A moment bootstrap for the two-orbital Kanamori model on the square lattice at n = 2

Spin-½ electrons move on an infinite two-dimensional lattice. Each site i also has a second orbital, labelled i′. The bond vectors, in the lattice basis, are (1,0), (0,1). Each site has four bonds.

  H = Σ_bonds [−t T_ij − t′ T_i′j′] + Σ_sites [(U/2) q_i² + (U₂/2) q_i′² + U′ q_i q_i′ − J_H(2 S_i·S_i′ + (1/2) q_i q_i′ − P_ii′)],

with T_ij = Σ_σ (c†_iσ c_jσ + h.c.), q_i = n_i − 1, S_i the spin at i and P_ij = c†_i↑ c†_i↓ c_j↓ c_j↑ + h.c. Here t = 1, t′ = 0.5, U = 2, U₂ = 2, U′ = 1 and J_H = 0.5. There are n = 2 electrons per site, and e is the ground-state energy per site. Which families of operators raise the lower bound on e most?

Bounds on e are rounded outwards (lower ones down, upper ones up). Gaps and percentages come from the rounded bounds.

For any operators O_a, the matrix ⟨O_a† O_b⟩ is positive semidefinite. The expectation values (moments) of a ground state averaged over the symmetries of H, particle–hole included, obey this. So the least energy of all symmetric moments that do, and that have the given density, is a lower bound, which a sum of squares certifies. Sites are named by position, so 10 is the site at (1,0). The equations of motion
  [c↑(11), H] = −[c↑(01) + c↑(10) + c↑(12) + c↑(21)] + 2(n↓(11) − ½) c↑(11) + 0.75 q(11′) c↑(11) − 0.5(S(11′)·σ c(11))↑ + 0.5 c†↓(11) c↓(11′) c↑(11′),
  [c↑(11′), H] = −0.5 [c↑(01′) + c↑(10′) + c↑(12′) + c↑(21′)] + 2(n↓(11′) − ½) c↑(11′) + 0.75 q(11) c↑(11′) − 0.5(S(11)·σ c(11′))↑ + 0.5 c†↓(11′) c↓(11) c↑(11)
suggest which O to try, with σ the Pauli matrices.

Positive density matrices on single bonds, kept throughout, give e ≥ −5.1216. At that optimum the amplitudes g = ⟨c†_i↑ c_j↑⟩ around the unprimed orbital of a site have Σg² = 4 × 0.494² ≈ 0.976, above Pauli's limit ⟨n↑⟩(1 − ⟨n↑⟩) = 0.500 × 0.500 ≈ 0.250. Operators are taken from windows: those of radius 0 and 1, counted in bonds, around the sites 00 01 hold 2 and 8 sites. Taking as O every c_i and c†_i in the largest window gives −3.0458. That optimum has Σg² = 4 × 0.250² ≈ 0.250. The orbital is empty, spin up, spin down or doubly occupied with probabilities 0.0417, 0.4583, 0.4583 and 0.0417, for which Cauchy–Schwarz allows 0.4583(√0.0417 + √0.0417)² ≈ 0.076, so no state has these moments. Adding all on-site c†cc gives −2.2332.

Upper bounds come from trial states. Uncorrelated sites, filled at random so as to minimize just the on-site terms, have energy −0.25. A Hartree–Fock state in a doubled cell (local spins up to 0.38 per orbital, hardly any net spin) gives e ≤ −1.6195. Separate strips holding 4/5 of the bonds, in matrix-product states of bond dimension 50, give e ≤ −1.1908. A gap is the distance from a lower bound to −1.6195, relative to the energy −0.25 + 1.6195 = 1.3695 gained over the uncorrelated sites.

Each round now tries every remaining family and keeps the best. One-site operators fill the window of radius 1, and the others that of radius 0, which has 1 bond. Here a pair i, j is a bond; b_iσ = (2n_i,−σ − 1)c_iσ. Adjoints and all spin components are included, and an index may be primed. A ground state also has ⟨[H, O]⟩ = 0, which is tried for number-conserving O of low degree whose equation needs no new moments. Each entry is the rise of the rounded lower bound, in percent of the distance 0.6137 from −2.2332 to the upper bound, and 0 stands for anything under 0.05.
family | new moments at first | round 1 | round 2 | round 3 | round 4 | round 5 | round 6
{n_i, n_i², S_i S_i′, c†_i c_i′, S_i, c†_i c_j} | 120 | 0 | 0.1 | 0.1 | 0 | 0 | 0
{c_i c_i, c_i c_j} | 28 | 0 | 0 | 0 | 0 | 0 | 0
q_i c_j | 76 | 0 | 0.1 | 0.2 | kept | kept | kept
S_i c_j | 92 | 0.4 | 1.2 | kept | kept | kept | kept
c†_i c_j c_j | 76 | 0 | 0.1 | 0.1 | 0.2 | 0.2 | kept
S_i S_j | 0 | 0 | 0 | 0 | 0 | 0 | 0
q_i q_j | 0 | 0 | 0 | 0 | 0 | 0 | 0
{c†_i b_j, b†_i b_j} | 0 | 0 | 0 | 0 | 0 | 0 | 0
S_i b_j | 92 | 0.4 | kept | kept | kept | kept | kept
q_i b_j | 76 | 0.1 | 0.1 | 0.1 | 0.3 | kept | kept
⟨[H, O]⟩ = 0 | 0 | 0 | 0 | 0 | 0 | 0 | 0.2
Once S_i b_j is in, the gain from S_i c_j grows from 0.4% to 1.2%.

In the ladder each row adds to those above it. The last columns are some uncertified means at one optimum. Sums and limits use their unrounded values.
added | moments | largest matrix | seconds for this solve alone | lower bound | gap | q_i² | q_i′² | S_i·S_i′ | T_ij | T_i′j′ | Σg² | its Cauchy–Schwarz limit
bonds only | 282 | 36 | 0.1 | −5.1216 | 256% | 0.440 | 0.383 | 0.022 | 1.976 | 1.934 | 0.976 | 0.246
c_i | 288 | 36 | 0.2 | −3.0458 | 104% | 0.083 | 0.083 | 0.203 | 1.000 | 1.000 | 0.250 | 0.076
on-site c†cc | 398 | 80 | 0.3 | −2.2332 | 45% | 0.376 | 0.278 | 0.056 | 0.952 | 0.882 | 0.227 | 0.235
S_i b_j | 490 | 88 | 0.3 | −2.2309 | 45% | 0.379 | 0.285 | 0.056 | 0.952 | 0.885 | 0.227 | 0.235
S_i c_j | 582 | 96 | 0.4 | −2.2238 | 44% | 0.386 | 0.296 | 0.054 | 0.953 | 0.889 | 0.227 | 0.237
q_i c_j | 658 | 104 | 0.7 | −2.2224 | 44% | 0.386 | 0.296 | 0.054 | 0.954 | 0.889 | 0.227 | 0.237
q_i b_j | 734 | 112 | 0.9 | −2.2205 | 44% | 0.388 | 0.296 | 0.054 | 0.954 | 0.888 | 0.228 | 0.237
c†_i c_j c_j | 810 | 120 | 1 | −2.2193 | 44% | 0.388 | 0.296 | 0.054 | 0.954 | 0.888 | 0.228 | 0.237
⟨[H, O]⟩ = 0 | 810 | 120 | 0.8 | −2.2179 | 44% | 0.396 | 0.302 | 0.054 | 0.958 | 0.894 | 0.230 | 0.239
all the others at once | 1118 | 120 | 2 | −2.2179 | 44% | 0.396 | 0.302 | 0.054 | 0.958 | 0.894 | 0.230 | 0.239
A spin with four neighbours has Σ_j S_i·S_j ≥ −1.5. In the row 'S_i b_j', the unprimed orbital of a site holds a spin with probability 0.622, which allows −0.933, yet the sum is −1.046. The later rows respect this to 0.01 on that orbital.

From the bound −2.2179 after round 6, leaving out c_i costs 1.1280; on-site c†cc costs 0.4916; S_i c_j costs 0.0083; q_i c_j costs 0.0047; S_i b_j costs 0.0046; c†_i c_j c_j costs 0.0026; q_i b_j costs 0.0022; ⟨[H, O]⟩ = 0 costs 0.0014.

The gap 0.5984 of the best bound splits among the terms of H by the difference of their uncertified means:
term | coefficient per site | mean in the bound | in the best trial state | part of the gap
q_i² | 1 | 0.39610 | 0.36434 | −0.032
q_i′² | 1 | 0.30195 | 0.21803 | −0.084
q_i q_i′ | 0.75 | −0.05012 | 0.00000 | 0.038
S_i·S_i′ | −1 | 0.05366 | 0.09779 | −0.044
P_ii′ | 0.5 | −0.02699 | 0.00000 | 0.013
T_ij | −2 | 0.95847 | 0.74564 | 0.426
T_i′j′ | −1 | 0.89423 | 0.61285 | 0.281

Result: −2.2179 ≤ e ≤ −1.6195, a gap of 44%.